Do the charges −1, −1 and 1.05 bind at masses 1, 0.8 and 0.1?

In the 3D continuum (ħ = 1), three particles with masses 1, 0.8 and 0.1 and charges −1, −1 and 1.05 have
H = p₁²/2 + 5p₂²/8 + 5p₃² + 1/r₁₂ − 1.05/r₁₃ − 1.05/r₂₃.
E is the bottom of the spectrum at zero total momentum.

Final and intermediate bounds are rounded outwards (lower ones down, upper ones up), with their coefficients rounded in the safe direction. Percentages come from the printed numbers.

1. The threshold. The atom 13 has reduced mass 1/11 and energy −441/8800 and the atom 23 has reduced mass 4/45 and energy −0.049, so binding means E < −441/8800 ≈ −0.050114. Far away, particle 2 feels −1/(20r), which guarantees some binding but not how much.

2. One exponential. Any state's mean energy bounds E from above. Put r₁₂ = x + y, r₁₃ = x + z, r₂₃ = y + z, with volume r₁₂r₁₃r₂₃ dx dy dz. For the weight exp(−αx − βy − γz), let Π = αβγ. In units of 1/Π³, the overlap (the integral of 1) is 2(α + β + γ)(αβ + αγ + βγ) − 4Π, and the integral of 1/r₁₂ is 2α²β² + (α + β + γ)Π. By parts, ψ = e^(−F) has ⟨p²⟩ = ⟨∇²F⟩/2. Between two exponentials with exponents a, b and a′, b′ at a particle, its p² gives (a + b)(a′ + b′) − (ab′ + a′b)(1 − cos θ), with θ the angle there, and the integral of 1 − cos θ₁ is 4α²(β + γ). Take ψ = exp(−r₁₂/2 − 6r₁₃ − r₂₃/2).
ψ² has (α, β, γ) = (13, 2, 13), Π = 338 and overlap 2·28·221 − 4·338 = 11024. 1/r₁₂ gives 2·26² + 9464 = 10816, 1/r₁₃ gives 2·169² + 9464 = 66586 and 1/r₂₃ gives 2·26² + 9464 = 10816.
Then p₁² gives (1/2)·10816 + 6·66586 = 404924, p₂² gives (1/2)·10816 + (1/2)·10816 = 10816 and p₃² gives 6·66586 + (1/2)·10816 = 404924. The kinetic energy is (1/2)·404924 + (5/8)·10816 + 5·404924 = 2233842 and the net attraction is −10816 + 1.05·66586 + 1.05·10816 = 70456.1.
Multiplying the exponents by λ gives ⟨H⟩ ≤ 202.635λ² − 6.39115λ. At λ ≈ 0.01577, E ≤ −6.39115²/(4·202.635) ≤ −0.050394. That is 0.56% below −441/8800.

3. Two exponentials. Take ψ = φ + 0.9χ, with φ = exp(−r₁₂ − 9r₁₃ − 2r₂₃) and χ = exp(−r₁₂ − 2r₁₃ − 9r₂₃).
φ² has (α, β, γ) = (20, 6, 22), Π = 2640 and overlap 2·48·692 − 4·2640 = 55872. 1/r₁₂ gives 2·120² + 126720 = 155520, 1/r₁₃ gives 2·440² + 126720 = 513920 and 1/r₂₃ gives 2·132² + 126720 = 161568.
Then p₁² gives 155520 + 9·513920 = 4780800, p₂² gives 155520 + 2·161568 = 478656 and p₃² gives 9·513920 + 2·161568 = 4948416. The kinetic energy is (1/2)·4780800 + (5/8)·478656 + 5·4948416 = 27431640 and the net attraction is −155520 + 1.05·513920 + 1.05·161568 = 553742.4.
φχ has (α, β, γ) = (13, 13, 22), Π = 3718 and overlap 2·48·741 − 4·3718 = 56264. 1/r₁₂ gives 2·169² + 178464 = 235586, 1/r₁₃ gives 2·286² + 178464 = 342056 and 1/r₂₃ gives 2·286² + 178464 = 342056. The three 1 − cos θ give 23660, 23660 and 50336.
Then p₁² gives 30·56264 − 11·23660 = 1427660, p₂² gives 30·56264 − 11·23660 = 1427660 and p₃² gives 121·56264 − 85·50336 = 2529384. The kinetic energy is (1/2)·1427660 + (5/8)·1427660 + 5·2529384 = 28506075/2 and the net attraction is −235586 + 1.05·342056 + 1.05·342056 = 482731.6.
χ² has (α, β, γ) = (6, 20, 22), Π = 2640 and overlap 2·48·692 − 4·2640 = 55872. 1/r₁₂ gives 2·120² + 126720 = 155520, 1/r₁₃ gives 2·132² + 126720 = 161568 and 1/r₂₃ gives 2·440² + 126720 = 513920.
Then p₁² gives 155520 + 2·161568 = 478656, p₂² gives 155520 + 9·513920 = 4780800 and p₃² gives 2·161568 + 9·513920 = 4948416. The kinetic energy is (1/2)·478656 + (5/8)·4780800 + 5·4948416 = 27969408 and the net attraction is −155520 + 1.05·161568 + 1.05·513920 = 553742.4.
Relative to φ², the other two have the weights 1.8·(120/169)³ ≈ 0.644400887 and 0.81·1³ = 0.81. The sums are about 137384.89 for the norm, 59271530 for the kinetic energy and 1313346.4 for the attraction.
Multiplying the exponents by λ gives ⟨H⟩ ≤ 431.427λ² − 9.55961λ. At λ ≈ 0.01108, E ≤ −9.55961²/(4·431.427) ≤ −0.052955.

Result: E ≤ −0.052955. The system is bound by at least 0.052955 − 441/8800 ≥ 0.002841, or about 5.7% of the atom's binding energy. A large basis gives −0.056421 (uncertified), so the proof finds about 45% of the binding.
Step 3's state has ⟨1/r₁₂⟩ ≤ 0.0350, ⟨1/r₁₃⟩ ≈ 0.0698 and ⟨1/r₂₃⟩ ≈ 0.0644. So it stays below −441/8800 while the coefficient of 1/r₁₂ is under 1 + 0.002841/0.0350 ≥ 1.081.

Second case. Three particles with masses 1, 0.8 and 0.1 and charges −1, −0.95 and 1.05 have
H = p₁²/2 + 5p₂²/8 + 5p₃² + 0.95/r₁₂ − 1.05/r₁₃ − 0.9975/r₂₃.

1. The threshold. The atom 13 has reduced mass 1/11 and energy −441/8800 and the atom 23 has reduced mass 4/45 and energy −0.0442225, so binding means E < −441/8800 ≈ −0.050114. Far away, particle 2 feels −0.0475/r, which guarantees some binding but not how much.

2. One exponential. Take ψ = exp(−r₁₂/2 − 6r₁₃ − r₂₃/2).
ψ² has (α, β, γ) = (13, 2, 13), Π = 338 and overlap 2·28·221 − 4·338 = 11024. 1/r₁₂ gives 2·26² + 9464 = 10816, 1/r₁₃ gives 2·169² + 9464 = 66586 and 1/r₂₃ gives 2·26² + 9464 = 10816.
Then p₁² gives (1/2)·10816 + 6·66586 = 404924, p₂² gives (1/2)·10816 + (1/2)·10816 = 10816 and p₃² gives 6·66586 + (1/2)·10816 = 404924. The kinetic energy is (1/2)·404924 + (5/8)·10816 + 5·404924 = 2233842 and the net attraction is −0.95·10816 + 1.05·66586 + 0.9975·10816 = 70429.06.
Multiplying the exponents by λ gives ⟨H⟩ ≤ 202.635λ² − 6.38870λ. At λ ≈ 0.01576, E ≤ −6.38870²/(4·202.635) ≤ −0.050355. That is 0.48% below −441/8800.

3. Two exponentials. Take ψ = φ + 0.9χ, with φ = exp(−r₁₂ − 7r₁₃ − r₂₃) and χ = exp(−3r₁₃ − 7r₂₃).
φ² has (α, β, γ) = (16, 4, 16), Π = 1024 and overlap 2·36·384 − 4·1024 = 23552. 1/r₁₂ gives 2·64² + 36864 = 45056, 1/r₁₃ gives 2·256² + 36864 = 167936 and 1/r₂₃ gives 2·64² + 36864 = 45056.
Then p₁² gives 45056 + 7·167936 = 1220608, p₂² gives 45056 + 45056 = 90112 and p₃² gives 7·167936 + 45056 = 1220608. The kinetic energy is (1/2)·1220608 + (5/8)·90112 + 5·1220608 = 6769664 and the net attraction is −0.95·45056 + 1.05·167936 + 0.9975·45056 = 178472.96.
φχ has (α, β, γ) = (11, 9, 18), Π = 1782 and overlap 2·38·459 − 4·1782 = 27756. 1/r₁₂ gives 2·99² + 67716 = 87318, 1/r₁₃ gives 2·198² + 67716 = 146124 and 1/r₂₃ gives 2·162² + 67716 = 120204. The three 1 − cos θ give 13068, 9396 and 25920.
Then p₁² gives 24·27756 − 3·13068 = 626940, p₂² gives 14·27756 − 7·9396 = 322812 and p₃² gives 80·27756 − 52·25920 = 872640. The kinetic energy is (1/2)·626940 + (5/8)·322812 + 5·872640 = 9756855/2 and the net attraction is −0.95·87318 + 1.05·146124 + 0.9975·120204 = 190381.59.
χ² has (α, β, γ) = (6, 14, 20), Π = 1680 and overlap 2·40·484 − 4·1680 = 32000. 1/r₁₂ gives 2·84² + 67200 = 81312, 1/r₁₃ gives 2·120² + 67200 = 96000 and 1/r₂₃ gives 2·280² + 67200 = 224000.
Then p₁² gives 3·96000 = 288000, p₂² gives 7·224000 = 1568000 and p₃² gives 3·96000 + 7·224000 = 1856000. The kinetic energy is (1/2)·288000 + (5/8)·1568000 + 5·1856000 = 10404000 and the net attraction is −0.95·81312 + 1.05·96000 + 0.9975·224000 = 246993.6.
Relative to φ², the other two have the weights 1.8·(512/891)³ ≈ 0.3415461 and 0.81·(64/105)³ ≈ 0.1834244. The sums are about 38901.53 for the norm, 10344220 for the kinetic energy and 288801.7 for the attraction.
Multiplying the exponents by λ gives ⟨H⟩ ≤ 265.908λ² − 7.42391λ. At λ ≈ 0.01396, E ≤ −7.42391²/(4·265.908) ≤ −0.051817.

Result: E ≤ −0.051817. The system is bound by at least 0.051817 − 441/8800 ≥ 0.001703, or about 3.4% of the atom's binding energy. A large basis gives −0.054886 (uncertified), so the proof finds about 36% of the binding.
Step 3's state has ⟨1/r₁₂⟩ ≤ 0.0323, ⟨1/r₁₃⟩ ≈ 0.0845 and ⟨1/r₂₃⟩ ≈ 0.0456. So it stays below −441/8800 while the coefficient of 1/r₁₂ is under 0.95 + 0.001703/0.0323 ≥ 1.002.